A one-dimensional complex A₄B with contact forces

The real line holds four bosons A of mass 1 and charge −1 and one particle B of mass 4 and charge 6. H = Σpᵢ²/2mᵢ + Σgᵢⱼδ(xᵢ − xⱼ) over ten pairs (ħ = 1), with the charges' products g(AA) = 1 and g(AB) = −6. Is A₄B stable, and where is the bottom E of its spectrum?

Decimal bounds, including those on the margin of stability, are rounded outwards (lower ones down, upper ones up). Percentages come from the printed bounds.

A pair of reduced mass μ has the cusp exp(−κ|x|), with κ = −μg: κ(AA) = −1 × 1/2 = −1/2 and κ(AB) = 6 × 4/5 = 24/5. So AB is bound at −½ × 24/5 × 6 = −72/5.

Hall–Post: the internal kinetic energy is the sum of the pairs' relative ones with weights (mᵢ + mⱼ)/8, and each weight divides that pair's energy. Dropping the AA repulsion leaves E ≥ −4 × (72/5)/(5/8) = −2304/25 = −92.1600.

Barta: E is at least the least Hψ/ψ of any positive ψ. The product ψ of the ten cusps cancels every δ, and decays in each gap at the rate a = Σκ of the pairs spanning it. With vᵢ = −∂ᵢ ln ψ/mᵢ, the three orderings up to reflection have
ordering | a | v | Hψ/ψ = −Σ½mv² | probability
AAAAB | 33/10, 38/5, 129/10, 96/5 | −33/10, −43/10, −53/10, −63/10, 24/5 | −1089/200 − 1849/200 − 2809/200 − 3969/200 − 1152/25 = −4733/50 | 209/2457
AAABA | 33/10, 38/5, 129/10, 33/10 | −33/10, −43/10, −53/10, 12/5, 33/10 | −1089/200 − 1849/200 − 2809/200 − 288/25 − 1089/200 = −457/10 | 1216/2457
AABAA | 33/10, 38/5, 38/5, 33/10 | −33/10, −43/10, 0, 43/10, 33/10 | −1089/200 − 1849/200 − 1849/200 − 1089/200 = −1469/50 | 344/819
The least value, in AAAAB, proves E ≥ −4733/50 = −94.6600. The probabilities go as 1/Πa, halved for AABAA with no separate mirror image, and averaging gives E ≤ −39139/910 ≤ −43.0098.

The v need not be a gradient. Squaring ∂ᵢ + mᵢvᵢ proves E ≥ −max Σ½mv² whenever the separation speeds of two neighbours, before and after their exchange, add up to at least −2g: −2 for AA and 12 for AB. The optimum rounds to this, with v reversed and negated in mirror images.
ordering | v | Σ½mv²
AAAAB | −1.82, −2.82, −3.82, −4.82, 3.31 | 46.457
AAABA | −3.05, −4.05, −5.05, 1.66, 5.53 | 46.4054
AABAA | −4.29, −5.29, 0, 5.29, 4.29 | 46.3882
In AAABA, for instance, AA has 2 × (−1) = −2, AB has 6.71 + 5.29 = 12 with AABAA and BA has 3.87 + 8.13 = 12 with AAAAB. Hence E ≥ −46.457.

For an upper bound, let the rate in a gap depend freely on the two groups that it separates: a = 4 for A–A₃B, 16.8 for B–A₄, 8.4 for A₂–A₂B and 12.7 for AB–A₃.
ordering | probability | v | Σ½mv² | contacts Σga
AAAAB | 0.1194 | −4, −4.4, −4.3, −4.1, 4.2 | 70.61 | 4 + 8.4 + 12.7 − 100.8 = −75.7
AAABA | 0.5015 | −4, −4.4, −4.3, 2.175, 4 | 44.39 | 4 + 8.4 − 76.2 − 24 = −87.8
AABAA | 0.3791 | −4, −4.4, 0, 4.4, 4 | 35.36 | 4 − 50.4 − 50.4 + 4 = −92.8
The unrounded entries give E ≤ −44.1551, and sums of 3, 8 and 24 such functions, with identical particles told apart and then symmetrized, give −44.7107, −44.8624 and −44.9322 (16 s).

Against E ≤ −44.9322, relative gaps are 105% for Hall–Post, 111% for Barta and 3.3% for the unrounded v, whose bound is −46.4106 (10 ms). Dropping the AA repulsion lowers that to −59.122. Uncertified, the optimum's multipliers (and the trial state) give probability 0.488 (0.499) to AAABA, 0.309 (0.353) to AABAA and 0.203 (0.148) to AAAAB, while ⟨δ⟩ is 1.77 (1.97) for AA and 4.31 (4.25) for AB.

The same bound on the fragments gives thresholds of at least −37.4788 for A + A₃B, at least −26.8577 for A₂ + A₂B, −72/5 for AB + A₃ and 0 for B + A₄. So A₄B is stable, by at least 7.4534, or about 17% of |E|.